Casimir bounds for Fe₁₅ as a 15-site fragment of the honeycomb lattice

All 15 sites are Fe³⁺ (s = 5/2). H = Σ J Sᵢ·Sⱼ over 15 bonds (model values, cm⁻¹):
J = 30 on 1–2, 1–6, 3–4, 4–7, 5–6, 5–8, 6–9, 7–8, 7–11, 8–12, 9–13, 10–11, 12–13, 13–14, 14–15
Bound E₀, the lowest of its 4.7×10¹¹ energies, by splitting H into solvable pieces.

Bounds, including those in the coupled state's steps, are rounded outwards (lower ones down, upper ones up). Gaps, the slack and its shares come from the printed numbers.

If H is a sum of pieces, E₀ is at least the sum of their lowest eigenvalues. S(A) sums the spins on the sites A, so S(A)² = Σ s(s+1) + 2Σ Sᵢ·Sⱼ. Two such spins of sizes a and b, coupled to c (written a ⊗ b → c), have S(A)·S(B) = [c(c+1) − a(a+1) − b(b+1)]/2. Images are under the 4 symmetries generated by (3 10)(4 11) and (1 14)(2 15)(5 12)(6 13).

Minimizing each bond, E₀ ≥ −15×30×(5/2)×(5/2 + 1) = −3937.5. That would need S₆·S(1,5,9) = −3×8.75 = −26.25, below its minimum −21.25.

A star is a site with some of its neighbours. A linear program shares the couplings among stars:
  30 S₆·S(1,5,9) ≥ −30×(5/2)×(15/2 + 1) = −637.5; likewise S₁₃·S(9,12,14)
  30 S₈·S(5,7,12) ≥ −30×(5/2)×(15/2 + 1) = −637.5
  30 S₄·S(3,7) ≥ −30×(5/2)×(5 + 1) = −450; likewise S₁₁·S(7,10)
  30 S₁·S₂ ≥ −30×(5/2)×(5/2 + 1) = −262.5; likewise S₁₄·S₁₅
So E₀ ≥ −2×637.5 − 637.5 − 2×450 − 2×262.5 = −3337.5.

Any state's mean energy bounds E₀ from above. A collinear state with 2, 4, 6, 8, 11, 13, 15 down satisfies every bond and gives −15×187.5 = −2812.5. In a coupled state Sᵢ acts as gᵢS(A) (projection theorem), with g = 1 at first. Joining A to B adds the energy K times the product S(A)·S(B), where K = Σ J gᵢgⱼ over the bonds between them:
  Align S(2,6) to 5: g = 1/2.
  Align S(5,12) to 5: g = 1/2.
  Align S(7,10) to 5: g = 1/2.
  Align S(13,15) to 5: g = 1/2.
  S(7,10) with S₁₁, 5 ⊗ 5/2 → 5/2: product (8.75 − 30 − 8.75)/2 = −15, K = 2×30×(1/2) = 30, energy −450; g scales by (30 − 15)/8.75 = 12/7 and −5/7.
  S₃ with S(7,10,11), 5/2 ⊗ 5/2 → 5: product (30 − 8.75 − 8.75)/2 = 6.25, K = 0, energy 0; g scales by 1/2 and 1/2.
  S(3,7,10,11) with S₄, 5 ⊗ 5/2 → 5/2: product (8.75 − 30 − 8.75)/2 = −15, K = 30×(1/2) + 30×(3/7) = 195/7, energy −2925/7; g scales by (30 − 15)/8.75 = 12/7 and −5/7.
  S(3,4,7,10,11) with S(5,12), 5/2 ⊗ 5 → 15/2: product (63.75 − 8.75 − 30)/2 = 12.5, K = 0, energy 0; g scales by (8.75 + 12.5)/63.75 = 1/3 and 2/3.
  S(3,4,5,7,10,11,12) with S₈, 15/2 ⊗ 5/2 → 5: product (30 − 63.75 − 8.75)/2 = −21.25, K = 2×30×(1/3) + 30×(12/49) = 1340/49, energy −28475/49; g scales by (63.75 − 21.25)/30 = 17/12 and −5/12.
  S(3,4,5,7,8,10,11,12) with S₉, 5 ⊗ 5/2 → 15/2: product (63.75 − 30 − 8.75)/2 = 12.5, K = 0, energy 0; g scales by (30 + 12.5)/63.75 = 2/3 and 1/3.
  S₁ with S(2,6), 5/2 ⊗ 5 → 5/2: product (8.75 − 8.75 − 30)/2 = −15, K = 2×30×(1/2) = 30, energy −450; g scales by (8.75 − 15)/8.75 = −5/7 and 12/7.
  S(1,2,6) with S(3,4,5,7…12), 5/2 ⊗ 15/2 → 5: product (30 − 8.75 − 63.75)/2 = −21.25, K = 30×(17/54)×(6/7) + 30×(1/3)×(6/7) = 50/3, energy −2125/6; g scales by (8.75 − 21.25)/30 = −5/12 and 17/12.
  S(1…12) with S₁₄, 5 ⊗ 5/2 → 15/2: product (63.75 − 30 − 8.75)/2 = 12.5, K = 0, energy 0; g scales by (30 + 12.5)/63.75 = 2/3 and 1/3.
  S(1…12,14) with S(13,15), 15/2 ⊗ 5 → 5/2: product (8.75 − 63.75 − 30)/2 = −42.5, K = 30×(17/54)×(1/2) + 30×(289/972)×(1/2) + 2×30×(1/3)×(1/2) = 6215/324, energy < −815.2.
So E₀ ≤ −2×450 − 2925/7 − 28475/49 − 2125/6 − 815.2 < −3068.3, with S = 5/2.

method | certified E₀ | relative gap to −3193.8
15 bonds | ≥ −3937.5 | 23%
+ 23 stars | ≥ −3337.5 | 4.5%
+ mixtures of S(A)², S(B)², S(A)·S(B) on pairs, ≤ 6 connected sites, stars or bicliques (1 s) | ≥ −3337.5 | 4.5%
SDP, ⟨O†O⟩ ≥ 0 for O linear in the spins (49 moments, <0.1 s) | ≥ −3937.6 | 23%
SDP, O quadratic (1974 moments, 5 s) | ≥ −3202.3 | 0.27%
collinear | ≤ −2812.5 | 12%
coupled | ≤ −3068.3 | 3.9%
matrix-product state (80 multiplets kept, S = 5/2, 6 s) | ≤ −3193.8 | 0

Uncertified ⟨Sᵢ·Sⱼ⟩, averaged over images, in the matrix-product state (coupled state in brackets): −7.88 (−7.29) on 1–2, −6.66 (−7.29) on 1–6, −7.79 (−7.50) on 3–4, −6.75 (−6.96) on 4–7, −6.96 (−6.03) on 5–6, −6.96 (−7.08) on 5–8, −6.96 (−6.38) on 6–9, −6.53 (−5.20) on 7–8. The last split's slack, −3193.8 + 3337.5 = 143.7, divides among its pieces by how far their means in that state (from unrounded correlations) exceed their minima:
piece | mean | minimum | share with images
30 S₁·S₂ | −236.5 | −262.5 | 36%
30 S₆·S(1,5,9) | −617.3 | −637.5 | 28%
30 S₄·S(3,7) | −436.3 | −450 | 19%
30 S₈·S(5,7,12) | −614 | −637.5 | 16%
Rounding makes the shares total 99%.